# Ruling out fractional charges with products of consecutive integers: one C=C bond and one Si–C σ bond of the molecule C=C([SiH3])Cl

The molecule C₂H₅ClSi (SMILES C=C([SiH3])Cl, with its heavy atoms numbered from the left). Bond lengths in Å: C1–C2 1.32; C2–Si 1.89. We keep 6 electrons in 6 atom-centred combinations of RHF/6-31G orbitals, and freeze the other 42. They are 1 = sp(C1→C2), 2 = sp(C2→C1), 3 = sp(C2→Si), 4 = sp(Si→C2), 5 = p(C1), 6 = p(C2). Only h_pp and the Coulomb integrals (pp|qq) are kept, with the mean field of the other repulsion integrals included in h.

H = Σ h_pq E_pq + ½ Σ (pq|rs) (E_pq E_rs − δ_qr E_ps), where E_pq = a†_p↑ a_q↑ + a†_p↓ a_q↓. It is defined by these rounded integrals, in units of 5 millihartree, with h_pq = h_qp and (pq|rs) = (qp|rs) = (rs|pq). Any others are zero.
h11 = −528, h22 = −615, h33 = −594, h44 = −337, h55 = −450, h66 = −556
(11|11) = 166, (11|22) = 111, (11|33) = 75, (11|44) = 45, (11|55) = 122, (11|66) = 82, (22|22) = 170, (22|33) = 122, (22|44) = 59, (22|55) = 81, (22|66) = 126, (33|33) = 153, (33|44) = 75, (33|55) = 59, (33|66) = 119, (44|44) = 87, (44|55) = 39, (44|66) = 61, (55|55) = 119, (55|66) = 66, (66|66) = 124

Proved bounds with decimals are rounded down, and the gaps between bounds come from the printed numbers. Means, estimates and other approximate numbers below are rounded one at a time, so a list of them can miss its exact total in the last digit, and one that shows as zero may just be small. The bounds and gains that are used to compare choices come from unrounded coefficients, so a proof with rounded ones can differ from them. Choices that are combined are tuned again together, so their gains do not simply add.

With no hopping, H depends only on the occupations n_p, which are 0, 1 or 2 and add up to 6:
H = Σ h_pp n_p + ½ Σ (pp|pp) n_p (n_p − 1) + Σ_{p<q} (pp|qq) n_p n_q.
Its lowest value E belongs to the best way of assigning whole electrons to the atoms' orbitals. Finding that is hard in general, and a lower bound that is to stay tight as a real molecule's bonds are pulled apart has to solve a problem of this type. The aim is to prove which assignment is best without listing them all.

## Letting the occupations be any real numbers

Eliminate n6 with the total, and complete the square in each of the others. The weights are all positive, and the constant that is left gives E ≥ −1861.89. All the squares vanish when every orbital has the same potential, as in electronegativity equalization, which happens at
n ≈ (0.60, 0.84, 1.98, 0.44, 1.42, 0.72).

## A good assignment

Rounding these so as to keep their total gives the occupations 112011, with the energy −1846. Now try moving one electron at a time.
From 112011, the best moves change the energy by −3 for 1 → 5, 7 for 2 → 6, 8 for 3 → 4 and 0 for 6 → 4. Take 1 → 5.
From 012021, the best moves change the energy by 21 for 2 → 6, 18 for 3 → 4, 3 for 5 → 1 and 10 for 6 → 4. None of them lowers it, so E ≤ −1849.

## Using that they are integers

Any sum q of occupations, with signs, is an integer, so (q − k)(q − k − 1) ≥ 0 for every integer k. Products of any two of the n_p and 2 − n_p are nonnegative too. We may subtract positive multiples of these from H, so long as its quadratic part stays positive, and complete the squares again. A product can help only if it is negative where the bound is now reached. And if the proof is to be exact, the product must be zero for the best assignment.

So in each round we use the unrounded occupations to evaluate (q − k)(q − k − 1) for every short sum q, with the k that makes it lowest, and every product of two of the n_p and 2 − n_p. Each table below has up to ten of the negative ones, picked to favour those that are short, strongly negative, and zero for our assignment. Rounding their tuned multiples can make the quadratic part negative, so we try five choices of safety margin and number of decimals, and keep the first whose bound rounds up to the highest integer.

## Round 1

With sums of up to four occupations, there are 302 products to choose from.

| product | its value there | gain, if it alone is added (computed) |
| --- | --- | --- |
| (n5 − 1)(n5 − 2) | −0.24 | 2.7 |
| n1 (n1 − 1) | −0.24 | 2.7 |
| n2 (n2 − 1) | −0.14 | 0.4 |
| n4 (n4 − 1) | −0.25 | 6.4 |
| n6 (n6 − 1) | −0.20 | 0.7 |
| (n1 + n2 − 1)(n1 + n2 − 2) | −0.25 | 2.5 |
| (n1 + n3 − 2)(n1 + n3 − 3) | −0.24 | 1.5 |
| (n2 + n6 − 1)(n2 + n6 − 2) | −0.25 | 2.7 |
| (n3 + n4 − 2)(n3 + n4 − 3) | −0.24 | 3.1 |
| (n3 + n5 − 3)(n3 + n5 − 4) | −0.24 | 1.2 |

Each of these is zero for 012021.

Tuning all the multiples together, and leaving out those that add little, subtract
13.3 n1 (n1 − 1) + 4.2 n2 (n2 − 1) + 26.4 n4 (n4 − 1) + 4.1(n1 + n2 − 1)(n1 + n2 − 2) + 7.9(n2 + n6 − 1)(n2 + n6 − 2)
Completing the squares exactly then gives E ≥ −1849.13.

## Result

Every assignment has an integer energy, so the bound can be rounded up. That proves that E = −1849 exactly for this Hamiltonian, and that no assignment is better than 012021. Letting the occupations be any real numbers made the first bound too low by about 64 millihartree.

# The same method for 8 electrons in 6 orbitals of chlorocarbene with its C–Cl bond stretched to 3.50 Å

Chlorocarbene (CHCl, SMILES [CH]Cl), with its C–Cl bond stretched from 1.64 to 3.50 Å. It lies in the xy plane. We keep 8 electrons in 6 atom-centred combinations of RHF/6-31G orbitals, and freeze the other 16. They are 1 = sp(C), 2 = pz(Cl), 3 = p(Cl), 4 = p(C→Cl), 5 = p(Cl→C), 6 = pz(C). Only h_pp and the Coulomb integrals (pp|qq) are kept, with the mean field of the other repulsion integrals included in h.

H = Σ h_pq E_pq + ½ Σ (pq|rs) (E_pq E_rs − δ_qr E_ps), where E_pq = a†_p↑ a_q↑ + a†_p↓ a_q↓. It is defined by these rounded integrals, in millihartree, with h_pq = h_qp and (pq|rs) = (qp|rs) = (rs|pq). Any others are zero.
h11 = −2477, h22 = −2881, h33 = −2882, h44 = −2285, h55 = −2897, h66 = −2263
(11|11) = 669, (11|22) = 150, (11|33) = 150, (11|44) = 559, (11|55) = 165, (11|66) = 568, (22|22) = 516, (22|33) = 459, (22|44) = 155, (22|55) = 453, (22|66) = 146, (33|33) = 516, (33|44) = 155, (33|55) = 453, (33|66) = 146, (44|44) = 591, (44|55) = 173, (44|66) = 538, (55|55) = 503, (55|66) = 160, (66|66) = 608

With no hopping, H depends only on the occupations n_p, which are 0, 1 or 2 and add up to 8:
H = Σ h_pp n_p + ½ Σ (pp|pp) n_p (n_p − 1) + Σ_{p<q} (pp|qq) n_p n_q.
Its lowest value E belongs to the best way of assigning whole electrons to the atoms' orbitals.

## Letting the occupations be any real numbers

Eliminate n6 with the total, and complete the square in each of the others. The weights are all positive, and the constant that is left gives E ≥ −12943.5. All the squares vanish when every orbital has the same potential, as in electronegativity equalization, which happens at
n ≈ (2.31, 1.74, 1.76, 0.06, 1.79, 0.34).

## A good assignment

Rounding these so as to keep their total gives the occupations 222020, with the energy −12750. Now try moving one electron at a time.
From 222020, the best moves change the energy by −128 for 2 → 6, −127 for 3 → 6, −122 for 5 → 4 and −131 for 5 → 6. Take 5 → 6.
From 222011, the best moves change the energy by 80 for 1 → 4, 3 for 2 → 5, 4 for 3 → 5 and 9 for 6 → 4. None of them lowers it, so E ≤ −12881.

## Round 1

With sums of up to four occupations, there are 302 products to choose from.

| product | its value there | gain, if it alone is added (computed) |
| --- | --- | --- |
| (2 − n1)(2 − n4) | −0.61 | 5 |
| (n1 − 2)(n1 − 3) | −0.22 | 5 |
| (n2 − 1)(n2 − 2) | −0.19 | 3 |
| (n3 − 1)(n3 − 2) | −0.18 | 2 |
| (n5 − 1)(n5 − 2) | −0.17 | 2 |
| n1 (2 − n1) | −0.73 | 5 |
| n6 (n6 − 1) | −0.22 | 5 |
| (n2 + n3 − 3)(n2 + n3 − 4) | −0.25 | 10 |
| (n2 + n5 − 3)(n2 + n5 − 4) | −0.25 | 9 |
| (n3 + n5 − 3)(n3 + n5 − 4) | −0.25 | 8 |

Each of these is zero for 222011.

Tuning all the multiples together, and leaving out those that add little, subtract
17.5 n1 (2 − n1) + 49.3 n6 (n6 − 1) + 25.5(n2 + n3 − 3)(n2 + n3 − 4) + 28.9(n2 + n5 − 3)(n2 + n5 − 4) + 27.4(n3 + n5 − 3)(n3 + n5 − 4)
Completing the squares exactly then gives E ≥ −12905.8.

## Round 2

With the best multiples the quadratic part becomes flat in some directions, so the bound is now reached on a whole line or plane, and what matters is a product's mean over a distribution there. The distribution that the products so far can't rule out has means and variances of about
(1.99, 1.34, 1.78, 0.16, 2.18, 0.55) and (0.03, 0.03, 0.26, 0.10, 0.10, 0.25).

| product | its mean there | gain, if it alone is added (computed) |
| --- | --- | --- |
| (n2 − 1)(n2 − 2) | −0.19 | 0 |
| (n1 + n2 − 3)(n1 + n2 − 4) | −0.22 | 0 |
| (n1 + n6 − 2)(n1 + n6 − 3) | −0.14 | 2 |
| (n2 + n4 − 1)(n2 + n4 − 2) | −0.23 | 0 |
| (n3 + n6 − 2)(n3 + n6 − 3) | −0.22 | 0 |
| (n3 − n4 − 1)(n3 − n4 − 2) | −0.20 | 0 |
| (n4 + n6)(n4 + n6 − 1) | −0.18 | 4 |
| (n1 + n4 + n6 − 2)(n1 + n4 + n6 − 3) | −0.21 | 24 |
| (n1 + n4 − n3)(n1 + n4 − n3 − 1) | −0.23 | 0 |
| (n2 + n3 + n5 − 5)(n2 + n3 + n5 − 6) | −0.21 | 24 |

Each of these is zero for 222011.

Tuning all the multiples together, and leaving out those that add little, subtract in all
9 n1 (2 − n1) + 45 n6 (n6 − 1) + 24(n2 + n3 − 3)(n2 + n3 − 4) + 27(n2 + n5 − 3)(n2 + n5 − 4) + 28(n3 + n5 − 3)(n3 + n5 − 4) + 5(n1 + n6 − 2)(n1 + n6 − 3) + 159(n2 + n3 + n5 − 5)(n2 + n3 + n5 − 6)
Completing the squares exactly then gives E ≥ −12881.4.

## Result

Every assignment has an integer energy, so the bound can be rounded up. That proves that E = −12881 exactly for this Hamiltonian, and that no assignment is better than 222011. Letting the occupations be any real numbers made the first bound too low by about 63 millihartree.

# The same method for two S–O σ bonds and two lone pairs of sulfurous acid with its S–O3 bond stretched to 1.60 Å

Sulfurous acid (H₂O₃S, SMILES OS(=O)O, with its heavy atoms numbered from the left), with its S–O3 bond stretched from 1.44 to 1.60 Å. Bond lengths in Å: S–O4 1.66. We keep 8 electrons in 6 atom-centred combinations of RHF/6-31G orbitals, and freeze the other 34. They are 1 = sp(S→O4), 2 = sp(O4→S), 3 = sp(S→O3), 4 = sp(O3→S), 5 = p(O3), 6 = p′(O3). Only h_pp and the Coulomb integrals (pp|qq) are kept, with the mean field of the other repulsion integrals included in h.

H = Σ h_pq E_pq + ½ Σ (pq|rs) (E_pq E_rs − δ_qr E_ps), where E_pq = a†_p↑ a_q↑ + a†_p↓ a_q↓. It is defined by these rounded integrals, in units of 10 millihartree, with h_pq = h_qp and (pq|rs) = (qp|rs) = (rs|pq). Any others are zero.
h11 = −296, h22 = −285, h33 = −335, h44 = −461, h55 = −411, h66 = −412
(11|11) = 56, (11|22) = 42, (11|33) = 49, (11|44) = 32, (11|55) = 29, (11|66) = 29, (22|22) = 92, (22|33) = 32, (22|44) = 23, (22|55) = 22, (22|66) = 22, (33|33) = 60, (33|44) = 45, (33|55) = 38, (33|66) = 37, (44|44) = 92, (44|55) = 72, (44|66) = 72, (55|55) = 73, (55|66) = 66, (66|66) = 74

With no hopping, H depends only on the occupations n_p, which are 0, 1 or 2 and add up to 8:
H = Σ h_pp n_p + ½ Σ (pp|pp) n_p (n_p − 1) + Σ_{p<q} (pp|qq) n_p n_q.
Its lowest value E belongs to the best way of assigning whole electrons to the atoms' orbitals.

## Letting the occupations be any real numbers

Eliminate n6 with the total, and complete the square in each of the others. The weights are all positive, and the constant that is left gives E ≥ −1766.06. All the squares vanish when every orbital has the same potential, as in electronegativity equalization, which happens at
n ≈ (0.76, 1.47, 1.14, 2.03, 1.21, 1.39).

## A good assignment

Rounding these so as to keep their total gives the occupations 121211, with the energy −1744. Now try moving one electron at a time.
From 121211, the best moves change the energy by −5 for 1 → 3, −6 for 1 → 6, −10 for 2 → 5 and −11 for 2 → 6. Take 2 → 6.
From 111212, the best moves change the energy by 5 for 1 → 2, 5 for 3 → 1, 8 for 4 → 5 and 1 for 6 → 5. None of them lowers it, so E ≤ −1755.

## Round 1

With sums of up to four occupations, there are 302 products to choose from.

| product | its value there | gain, if it alone is added (computed) |
| --- | --- | --- |
| (n2 − 1)(n2 − 2) | −0.25 | 6.8 |
| (n3 − 1)(n3 − 2) | −0.12 | 0.1 |
| (n5 − 1)(n5 − 2) | −0.17 | 0.3 |
| (n6 − 1)(n6 − 2) | −0.24 | 0.9 |
| n1 (n1 − 1) | −0.18 | 0.4 |
| (n2 + n3 − 2)(n2 + n3 − 3) | −0.24 | 0.7 |
| (n2 + n4 − 3)(n2 + n4 − 4) | −0.25 | 1.6 |
| (n3 + n6 − 2)(n3 + n6 − 3) | −0.25 | 0.6 |
| (n4 + n6 − 3)(n4 + n6 − 4) | −0.24 | 1.0 |
| (n5 + n6 − 2)(n5 + n6 − 3) | −0.24 | 1.1 |

Each of these is zero for 111212.

Tuning all the multiples together, and leaving out those that add little, subtract
28.2(n2 − 1)(n2 − 2) + 1.8(n5 − 1)(n5 − 2) + 3.5(n6 − 1)(n6 − 2) + 2(n4 + n6 − 3)(n4 + n6 − 4) + 4.1(n5 + n6 − 2)(n5 + n6 − 3)
Completing the squares exactly then gives E ≥ −1756.82.

## Round 2

With the best multiples the quadratic part becomes flat in some directions, so the bound is now reached on a whole line or plane, and what matters is a product's mean over a distribution there. The distribution that the products so far can't rule out has means and variances of about
(1.21, 1.00, 1.02, 1.77, 1.32, 1.68) and (0.00, 0.00, 0.00, 0.00, 0.22, 0.22).

| product | its mean there | gain, if it alone is added (computed) |
| --- | --- | --- |
| (n1 − 1)(n1 − 2) | −0.17 | 0.2 |
| (n4 − 1)(n4 − 2) | −0.18 | 0.2 |
| (n1 + n2 − 2)(n1 + n2 − 3) | −0.17 | 0.4 |
| (n1 + n3 − 2)(n1 + n3 − 3) | −0.18 | 0.3 |
| (n1 − n4 + 1)(n1 − n4) | −0.25 | 0.1 |
| (n2 + n4 − 2)(n2 + n4 − 3) | −0.18 | 0.1 |
| (n2 − n4 + 1)(n2 − n4) | −0.18 | 0.2 |
| (n3 + n4 − 2)(n3 + n4 − 3) | −0.17 | 0.1 |
| (n3 − n4 + 1)(n3 − n4) | −0.19 | 0.1 |
| (n1 + n3 − n4)(n1 + n3 − n4 − 1) | −0.25 | 0.2 |

Each of these is zero for 111212.

Tuning all the multiples together, and leaving out those that add little, subtract in all
29.3(n2 − 1)(n2 − 2) + 1.4(n5 − 1)(n5 − 2) + 3.3(n6 − 1)(n6 − 2) + 2.5(n4 + n6 − 3)(n4 + n6 − 4) + 3.6(n5 + n6 − 2)(n5 + n6 − 3) + 1.3(n4 − 1)(n4 − 2) + 4.1(n1 + n2 − 2)(n1 + n2 − 3) + 0.9(n1 + n3 − 2)(n1 + n3 − 3)
Completing the squares exactly then gives E ≥ −1756.03.

## Round 3

With the best multiples the quadratic part becomes flat in some directions, so the bound is now reached on a whole line or plane, and what matters is a product's mean over a distribution there. The distribution that the products so far can't rule out has means and variances of about
(0.82, 1.18, 1.27, 1.91, 1.33, 1.50) and (0.12, 0.15, 0.00, 0.08, 0.22, 0.25).

| product | its mean there | gain, if it alone is added (computed) |
| --- | --- | --- |
| (n3 − 1)(n3 − 2) | −0.19 | 0.3 |
| (n1 + n4 − 2)(n1 + n4 − 3) | −0.19 | 0.0 |
| (n2 − n4 + 1)(n2 − n4) | −0.18 | 0.1 |
| (n3 − n4 + 1)(n3 − n4) | −0.17 | 0.1 |
| (n1 + n2 + n3 − 3)(n1 + n2 + n3 − 4) | −0.19 | 1.0 |
| (n1 + n2 − n3)(n1 + n2 − n3 − 1) | −0.20 | 0.1 |
| (n1 + n4 − n3 − 1)(n1 + n4 − n3 − 2) | −0.22 | 0.0 |
| (n2 + n3 − n4)(n2 + n3 − n4 − 1) | −0.21 | 0.0 |
| (n4 + n5 + n6 − 4)(n4 + n5 + n6 − 5) | −0.19 | 1.0 |
| (n2 + n3 + n5 + n6 − 5)(n2 + n3 + n5 + n6 − 6) | −0.19 | 0.0 |

Each of these is zero for 111212.

Tuning all the multiples together, and leaving out those that add little, subtract in all
27(n2 − 1)(n2 − 2) + 4(n6 − 1)(n6 − 2) + 2(n4 + n6 − 3)(n4 + n6 − 4) + 4(n1 + n2 − 2)(n1 + n2 − 3) + 13(n4 + n5 + n6 − 4)(n4 + n5 + n6 − 5)
Completing the squares exactly then gives E ≥ −1755.06.

## Result

Every assignment has an integer energy, so the bound can be rounded up. That proves that E = −1755 exactly for this Hamiltonian, and that no assignment is better than 111212. Letting the occupations be any real numbers made the first bound too low by about 111 millihartree.

# The same method for two S–O σ bonds and two lone pairs of sulfurous acid with its S–O3 bond stretched to 2.15 Å

Sulfurous acid (H₂O₃S, SMILES OS(=O)O, with its heavy atoms numbered from the left), with its S–O3 bond stretched from 1.44 to 2.15 Å. Bond lengths in Å: S–O4 1.66. We keep 8 electrons in 6 atom-centred combinations of RHF/6-31G orbitals, and freeze the other 34. They are 1 = sp(S→O4), 2 = sp(O4→S), 3 = sp(S→O3), 4 = p(O3→S), 5 = pz(O3), 6 = p(O3). Only h_pp and the Coulomb integrals (pp|qq) are kept, with the mean field of the other repulsion integrals included in h.

H = Σ h_pq E_pq + ½ Σ (pq|rs) (E_pq E_rs − δ_qr E_ps), where E_pq = a†_p↑ a_q↑ + a†_p↓ a_q↓. It is defined by these rounded integrals, in units of 10 millihartree, with h_pq = h_qp and (pq|rs) = (qp|rs) = (rs|pq). Any others are zero.
h11 = −269, h22 = −271, h33 = −300, h44 = −396, h55 = −382, h66 = −382
(11|11) = 55, (11|22) = 42, (11|33) = 48, (11|44) = 24, (11|55) = 23, (11|66) = 23, (22|22) = 93, (22|33) = 32, (22|44) = 19, (22|55) = 18, (22|66) = 18, (33|33) = 59, (33|44) = 32, (33|55) = 29, (33|66) = 29, (44|44) = 81, (44|55) = 71, (44|66) = 71, (55|55) = 77, (55|66) = 70, (66|66) = 78

With no hopping, H depends only on the occupations n_p, which are 0, 1 or 2 and add up to 8:
H = Σ h_pp n_p + ½ Σ (pp|pp) n_p (n_p − 1) + Σ_{p<q} (pp|qq) n_p n_q.
Its lowest value E belongs to the best way of assigning whole electrons to the atoms' orbitals.

## Letting the occupations be any real numbers

Eliminate n6 with the total, and complete the square in each of the others. The weights are all positive, and the constant that is left gives E ≥ −1601.05. All the squares vanish when every orbital has the same potential, as in electronegativity equalization, which happens at
n ≈ (0.28, 1.52, 1.99, 1.53, 1.39, 1.28).

## A good assignment

Rounding these so as to keep their total gives the occupations 022211, with the energy −1591. Now try moving one electron at a time.
From 022211, the best moves change the energy by 3 for 2 → 1, 1 for 4 → 5, 2 for 4 → 6 and 7 for 6 → 5. None of them lowers it, so E ≤ −1591.

## Round 1

With sums of up to four occupations, there are 302 products to choose from.

| product | its value there | gain, if it alone is added (computed) |
| --- | --- | --- |
| (n2 − 1)(n2 − 2) | −0.25 | 7.1 |
| (n4 − 1)(n4 − 2) | −0.25 | 1.3 |
| (n5 − 1)(n5 − 2) | −0.24 | 0.9 |
| (n6 − 1)(n6 − 2) | −0.20 | 0.5 |
| n1 (n1 − 1) | −0.20 | 0.5 |
| (n1 + n6 − 1)(n1 + n6 − 2) | −0.25 | 0.6 |
| (n2 + n3 − 3)(n2 + n3 − 4) | −0.25 | 1.3 |
| (n3 + n4 − 3)(n3 + n4 − 4) | −0.25 | 0.9 |
| (n3 + n5 − 3)(n3 + n5 − 4) | −0.24 | 0.5 |
| (n5 + n6 − 2)(n5 + n6 − 3) | −0.22 | 0.6 |

Each of these is zero for 022211.

Tuning all the multiples together, and leaving out those that add little, subtract
29.4(n2 − 1)(n2 − 2) + 1.5(n4 − 1)(n4 − 2) + 3.4(n5 − 1)(n5 − 2) + 2.9(n6 − 1)(n6 − 2) + 2.7(n5 + n6 − 2)(n5 + n6 − 3)
Completing the squares exactly then gives E ≥ −1591.64.

## Result

Every assignment has an integer energy, so the bound can be rounded up. That proves that E = −1591 exactly for this Hamiltonian, and that no assignment is better than 022211. Letting the occupations be any real numbers made the first bound too low by about 101 millihartree.